Confining the equilibrium size of ²Σu⁺ in three electrons on charges 3/2, 3/4 and 3/2 (line)

Three electrons move in the continuum around fixed point charges: X(1), X(2) and X(3) lie on a line in that order, with spacing R. In atomic units Ĥ = h₁ + h₂ + h₃ + 1/r₁₂ + 1/r₁₃ + 1/r₂₃ + C/R, with h = −∇²/2 − (3/2)/r_X(1) − (3/4)/r_X(2) − (3/2)/r_X(3). Here C/R is the centres' exact repulsion, so C is 2·(9/8)/1 + (9/4)/2 = 3.375. The point group is D∞h, of whose rotations about the z axis only multiples of 45° are used to sort the states. E(R) is the lowest level in ²Σu⁺ (transforming like z). Where is its minimum, with the shape held fixed?

Bounds are rounded outwards (lower ones down, upper ones up), and each chord's constant term comes from its rounded slope. Gaps and the percentage come from the printed numbers, and the gaps are rounded up.

At each size, h is replaced by certified lower bounds on its levels, and 1/r₁₂ by the smaller (Q r₁₂ Q)⁻¹ on a set Q of orbital pairs. That is Bazley's lower bound on E, and it also gives a ρ below the next level. A normalized ψ of K correlated Gaussians gives the upper bound λ, with residual r = (Ĥ − λ)ψ. For a shift c that makes Ĥ + c positive, (Ĥ − E)(Ĥ − ρ)/(Ĥ + c) ≥ 0. This weighted form of Temple's inequality puts E within the gap μ(ρ + c)/(ρ − λ) of λ, for a certified μ ≥ ⟨r|(Ĥ + c)⁻¹|r⟩, rounded up far enough to cover the rounding of λ. An uncertified scan with a small basis locates the well and guides the choice of sizes. At R = 1.67, where ρ = −2.211 and c = 9.48:

K | λ | weighted gap
16 | −2.773 | 0.0228·7.269/0.562 ≤ 0.295
32 | −2.7820 | 0.00703·7.269/0.5710 ≤ 0.0895
64 | −2.7846 | 0.00184·7.269/0.5736 ≤ 0.0234
128 | −2.78523 | 0.000377·7.269/0.57423 ≤ 0.00478
256 | −2.785359 | 7.80×10⁻⁵·7.269/0.574359 ≤ 0.000988

The well's lowest upper bound is U = −2.785359, at R = 1.67. Other sizes, each with its own c, can do with fewer Gaussians where they lie well above that:

R | Bazley | ρ | K | λ | weighted gap | best lower bound L | seconds
0.35 | 0.8707 | 1.031 | 16 | 0.986 | 0.0394·15.489/0.045 ≤ 13.562 | 0.8707 | 13
0.8 | −2.3418 | −1.811 | 64 | −2.2741 | 0.00250·8.771/0.4631 ≤ 0.0474 | −2.3215 | 24
1.25 | −2.7816 | −2.116 | 128 | −2.73047 | 0.000400·7.584/0.61447 ≤ 0.00494 | −2.73541 | 67
1.48 | −2.8193 | −2.153 | 256 | −2.777358 | 7.51×10⁻⁵·7.367/0.624358 ≤ 0.000887 | −2.778245 | 200
1.57 | −2.8249 | −2.165 | 256 | −2.783416 | 7.83×10⁻⁵·7.486/0.618416 ≤ 0.000948 | −2.784364 | 200
1.67 | −2.8242 | −2.211 | 256 | −2.785359 | 7.80×10⁻⁵·7.269/0.574359 ≤ 0.000988 | −2.786347 | 210
1.78 | −2.8227 | −2.170 | 256 | −2.783472 | 7.09×10⁻⁵·7.434/0.613472 ≤ 0.000860 | −2.784332 | 190
1.88 | −2.8190 | −2.185 | 256 | −2.779303 | 6.65×10⁻⁵·7.52/0.594303 ≤ 0.000842 | −2.780145 | 190
2.1 | −2.7988 | −2.205 | 256 | −2.765592 | 6.35×10⁻⁵·7.688/0.560592 ≤ 0.000871 | −2.766463 | 190
2.6 | −2.7614 | −2.387 | 256 | −2.72871 | 5.58×10⁻⁵·7.515/0.34171 ≤ 0.00123 | −2.72994 | 170
3.5 | −2.7116 | −2.480 | 128 | −2.6757 | 0.000275·7.756/0.1957 ≤ 0.0109 | −2.6866 | 61
5.1 | −2.6706 | −2.547 | 128 | −2.6278 | 0.000193·7.992/0.0808 ≤ 0.0191 | −2.6469 | 58
8 | −2.6562 | −2.552 | 128 | −2.60683 | 6.21×10⁻⁵·8.227/0.05483 ≤ 0.00932 | −2.61615 | 46

Scaling lengths by R turns R²Ĥ into a kinetic energy plus R times a fixed potential, so R²E is concave and lies above its chords. Between sizes a and b, R²(E − U) is therefore at least its own chord less |U|(R − a)(b − R). Give each size with L > U the reach w = R√((L − U)/|U|), rounded down. By Cauchy–Schwarz, E stays above U between two sizes whose reaches add up to more than the step between them:

R | L − U | w | w + next w, against the step
0.35 | 3.656059 | 0.4 | 0.726 > 0.45
0.8 | 0.463859 | 0.326 | 0.493 > 0.45
1.25 | 0.049949 | 0.167 | 0.2417 > 0.23
1.48 | 0.007114 | 0.0747 | 0.1043 > 0.09
1.57 | 0.000995 | 0.0296 | —
1.67 | −0.000988 | no reach | —
1.78 | 0.001027 | 0.0341 | 0.1154 > 0.1
1.88 | 0.005214 | 0.0813 | 0.2533 > 0.22
2.1 | 0.018896 | 0.172 | 0.538 > 0.5
2.6 | 0.055419 | 0.366 | 1.025 > 0.9
3.5 | 0.098759 | 0.659 | 1.789 > 1.6
5.1 | 0.138459 | 1.13 | 3.1 > 2.9
8 | 0.169209 | 1.97 | —

For small R, uniting the centres and dropping the electrons' repulsion (1s² 2s, charge 15/4) gives E ≥ −15.8203125 + 3.375/R, which is at least 1.05 up to R = 0.2. Its reach there is 0.234, and 0.634 > 0.15 joins it to R = 0.35. Over R ≤ 8, then, E is lowest between R = 1.57 and 1.78 (±6.3%), which proves a local minimum. The chords there, rounded down to R²E ≥ 7.387152 − 9.076644R and 8.185769 − 9.554858R, keep E above −2.78814 and −2.78824, so that minimum is in [−2.78824, −2.785359]. Reaching R = 8 from there costs at least 0.169209. Bazley's bounds alone first exceed U at R = 1.25 and 2.6, going outwards.